Three bosons on a ring with a sideways force

Three bosons (ħ = m = 1) move in the continuum on a ring of circumference 12, with −6 ≤ x ≤ 6, in the potential v(x) = −2 cos(πx/6). They have the softened dipolar repulsion w(r) = 1/(r² + 0.5625)^(3/2) along the chord r = (12/π)|sin(πΔx/12)|. E is the lowest level without flux. What does a flux Φ of half a quantum do?

Bounds, including those on w and one-particle levels, are rounded outwards (lower ones down, upper ones up). Gaps come from the printed numbers.

The lowest one-particle levels are:
Φ | orbital | free wavenumber | energy to first order in v | certified at least
0 | 1 | 0 | 0 + 0 | −1.639
0 | 2, 3 | ±(1/6)π | 0.137 + 0 ± 0 | −0.935, −0.269
0 | 4, 5 | ±(1/3)π | 0.548 + 0 ± 0 | 0.353, 0.924
½ | 1, 2 | ±(1/12)π | 0.034 + 0 ± 1.000 | −1.639, −0.935
Dropping w gives E ≥ −3 × 1.639 = −4.917, and w ≥ w(12/π) ≥ 0.016 for each of three pairs raises that to −4.869.

A preliminary trial state gives E ≤ −2.9. Bazley's inequality w ≥ P[P(w + c)⁻¹P]⁻¹P − c holds for any projection P and shift c > 0. If P keeps the orbital products with energy under the cutoff −2.9 + 3c, all others stay at or above −2.9, and a finite matrix gives the bound. Projected singly, the pairs in the orbitals (1,1,1), even or odd under exchange, would trade means for harmonic means:
pair | number | ⟨w⟩ | 1/⟨1/(w + 0.2)⟩ − 0.2
(1,1) even | 3 | 0.988 | 0.504
First order is about −4.917 + 3 × 0.988 ≈ −1.953. The cutoff −2.3 keeps eight states and gives −3.280. The best trial state's main configurations in the first eight orbitals have these uncertified weights.
orbitals | energy | in that matrix's lowest state | in the best trial state
(1,1,1) | −3 × 1.639 = −4.917 | 0.6539 | 0.5398
(1,1,3) | −2 × 1.639 − 0.269 = −3.547 | 0.2397 | 0.2991
(1,2,2) | −1.639 − 2 × 0.935 = −3.509 | 0.1062 | 0.1364
(2,3,4) | −0.935 − 0.269 + 0.353 = −0.851 | left out | 0.0037
(3,3,3) | −3 × 0.269 = −0.807 | left out | 0.0036
(2,2,5) | −2 × 0.935 + 0.924 = −0.946 | left out | 0.0036
(1,4,4) | −1.639 + 2 × 0.353 = −0.933 | left out | 0.0022
all others | – | 0.0002 | 0.0116

Rayleigh–Ritz gives upper bounds, and gaps are relative to w's effect, 2.00.
c | cutoff | states | lower | upper | gap | time
0.2 | −2.3 | 8 | −3.28 | −2.82 | 23% | 30 ms
0.7 | −0.8 | 25 | −2.99 | −2.88 | 5.5% | 30 ms
1.5 | 1.6 | 69 | −2.935 | −2.903 | 1.6% | 30 ms
3 | 6.1 | 272 | −2.9172 | −2.9118 | 0.27% | 60 ms
7 | 18.1 | 1218 | −2.91363 | −2.91331 | 0.016% | 0.72 s
So −2.91363 ≤ E ≤ −2.91331. The trial state has ⟨Σw⟩ ≈ 1.29 and largest natural occupations 2.608, 0.292, 0.083, 0.012.

The same method encloses the other state.
state | bound without w | main orbitals and weight | lower | upper | minus E
lowest level at Φ = ½ | −4.917 | (1,1,1), 54% | −2.91362 | −2.91331 | [−0.00031, 0.00032]
These enclosures do not resolve the ground state's shift, though the diamagnetic inequality says that it cannot be negative.

Other repulsions give:
w | ground state at Φ = 0 | at Φ = ½ | shift
0.1/(r² + 0.5625)^(3/2) | [−4.63049, −4.63039] | [−4.63049, −4.63039] | [−0.00010, 0.00010]
0.25/(r² + 0.5625)^(3/2) | [−4.24460, −4.24421] | [−4.24459, −4.24421] | [−0.00038, 0.00039]
0.5/(r² + 0.5625)^(3/2) | [−3.70454, −3.70366] | [−3.70454, −3.70367] | [−0.00088, 0.00087]
1.5/(r² + 0.5625)^(3/2) | [−2.3699, −2.3662] | [−2.3699, −2.3661] | [−0.0037, 0.0038]